An off-centre donor in a parabolic well and a parallel magnetic field

The confinement has ω_x = 0.5, and B = 0.25 lies along z. In effective atomic units and without spin, H = ½(p + A)² + 0.125(x − 2)² − 1/r, with A = (0, 0.25x, 0). Enclose E, the lowest level with odd parity under z → −z, in the 3D continuum.

Bounds, including intermediate ones, are rounded outwards (lower ones down, upper ones up). Gaps and percentages come from the printed numbers.

Expanded, H = H₀ − 1/r with H₀ = ½p² + (5/32)x² − ½x + 0.25x p_y + 0.5. Its normal modes have Ω⁴ − 0.3125Ω² = 0, or Ω = 0 and 0.5590, and motion along z is free. So its spectrum in the sector starts at E₀ ≈ 0.2795.

By the diamagnetic inequality in the half-space z > 0, 0.35(p + A)² − 1/r ≥ −0.125/0.7. The rest of H is at least 0.1419, so E ≥ −0.0367. Giving 0.205p² to the attraction puts its level n = 2 at −0.125/0.41. Then H₀ − 0.205p² has Ω⁴ − 0.184375Ω² = 0, or Ω = 0 and 0.4294; and a classical minimum of −41/390, so it's at least 0.1095. Together, E ≥ −0.1954. From above, the trial function r e^(−λr) with nℓ, m = 2p, 0 has ⟨H⟩ = 0.5λ² − 0.5λ + 0.5 + (15/64)/λ², and λ = 0.99 gives E ≤ 0.7342.

To prove E ≥ ε, show that H − ε has no negative eigenvalue. For a share t of the kinetic energy, write H − ε = [t(p² + λ²)/2 − 1/r] + W. The bracket is diagonal in the Sturmians, which are Coulomb functions with the common exponent λ and ⟨1/r⟩ = 1. Its entries are tλn − 1, with n = radial nodes + ℓ + 1, so only the first few are negative. If W ≥ 0, then W ≥ WP(PWP)⁻¹PW for any projector P (Aronszajn), and with P on a few Sturmians that leaves a finite matrix. For one function φ, with w = ⟨s, Wφ⟩ on each Sturmian s, the determinant changes sign, so that one negative eigenvalue is lifted, if ⟨φ, Wφ⟩ + Σw²/(tλn − 1) < 0. Sturmians left out of a table have w = 0.

Take t = 0.29, λ = 1.3 and ε = −0.07. Then H₀ − 0.145p² has Ω⁴ − 0.221875Ω² = 0, or Ω = 0 and 0.47104; and a classical minimum of −29/510, so it's at least 0.17865. That is at least ε + tλ²/2 = 0.17505, so W ≥ 0. For the single Sturmian φ with nℓ, m = 2p, 0,
  Wφ = [1.846/r − 0.275 + (5/32)x² − ½x + 0.25x p_y]φ.
The table has each operator's element between s and φ at λ = 1. By scaling, w is their sum with the weights −0.275/1.3 ≈ −0.21154, 0.15625/1.3³ ≈ 0.071120, −0.5/1.3² ≈ −0.29586 and 0.25/1.3 ≈ 0.19231, plus 1.846 for s = φ.
s (nℓ, m) | overlap | x² | x | x p_y | w | tλn − 1 | w²/(tλn − 1)
2p, 0 | 2 | 3 | 0 | 0 | 1.636 | −0.246 | −10.88
3p, 0 | −1 | −9/2 | 0 | 0 | −0.1085 | 0.131 | 0.08986
3d, 1 | 0 | 0 | −3√2/2 | 0 | 0.6276 | 0.131 | 3.007
3d, −1 | 0 | 0 | 3√2/2 | 0 | −0.6276 | 0.131 | 3.007
4p, 0 | 0 | 9√10/10 | 0 | 0 | 0.2024 | 0.508 | 0.08064
4d, 1 | 0 | 0 | √3/2 | 0 | −0.2562 | 0.508 | 0.1292
4d, −1 | 0 | 0 | −√3/2 | 0 | 0.2562 | 0.508 | 0.1292
4f, 2 | 0 | 2√3 | 0 | √3/2 | 0.4129 | 0.508 | 0.3356
4f, 0 | 0 | −6√10/5 | 0 | 0 | −0.2699 | 0.508 | 0.1434
4f, −2 | 0 | 2√3 | 0 | −√3/2 | 0.07982 | 0.508 | 0.013
5p, 0 | 0 | −3√5/10 | 0 | 0 | −0.04771 | 0.885 | 0.0026
5f, 2 | 0 | −√6/2 | 0 | 0 | −0.08710 | 0.885 | 0.0086
5f, 0 | 0 | 3√5/5 | 0 | 0 | 0.09542 | 0.885 | 0.010
5f, −2 | 0 | −√6/2 | 0 | 0 | −0.08710 | 0.885 | 0.0086
The last column and ⟨φ, Wφ⟩ = 1.636 add up to −2.3 < 0. That lifts the bracket's only negative entry, so E ≥ −0.07.

Now P takes all Sturmians with n ≤ N. The upper bound is Rayleigh–Ritz's in the same shells, with its own λ, and both are checked in interval arithmetic.
N | functions | λ | t | lower | upper | gap/binding | seconds, given λ
2 | 1 | 1.3 | 0.29 | −0.07 | 0.74 | 5.7 | 0.04
3 | 4 | 1.2 | 0.25 | 0.01 | 0.34 | 2.3 | 0.03
4 | 10 | 1.5 | 0.17 | 0.03 | 0.28 | 1.7 | 0.04
6 | 35 | 1.2 | 0.19 | 0.076 | 0.186 | 0.77 | 0.06
8 | 84 | 1.2 | 0.17 | 0.098 | 0.156 | 0.41 | 0.07
11 | 220 | 1.5 | 0.11 | 0.118 | 0.1408 | 0.16 | 0.4
15 | 560 | 2 | 0.065 | 0.1307 | 0.1366 | 0.041 | 3
With E₀ ≈ 0.27951, the binding energy obeys 0.1429 ≤ E₀ − E ≤ 0.1489, and relative gaps use its lower end. The earlier lower bounds fall short of the best upper one by 121% (diamagnetic inequality), 232% (shared kinetic energy) and 145% (one-function projection).

Keeping only the lowest angular momenta, at N = 11 and the same λ, with t searched afresh:
max ℓ | its weight in ψ at N = 15 (uncertified) | lower | upper
1 | 0.2321 | −0.07 | 0.71
2 | 0.3326 | 0.00 | 0.32
3 | 0.2231 | 0.040 | 0.24
4 | 0.1083 | 0.075 | 0.192
5 | 0.0531 | 0.087 | 0.171

The best Ritz function's moments (uncertified), with the first trial's in brackets, are ⟨1/r⟩ ≈ 0.239 (0.495), ⟨x²⟩ ≈ 4.45 (1.53), ⟨y²⟩ ≈ 5.18 (1.53), ⟨z²⟩ ≈ 17.3 (4.59), ⟨x⟩ ≈ 1.87 (0) and ⟨L_z⟩ ≈ −0.727 (0).

Other levels, bounded the same way:
sector | level | lower | upper | level − E ≥ | ≤
even in z | 1 | −0.11356 | −0.11348 | −0.25016 | −0.24418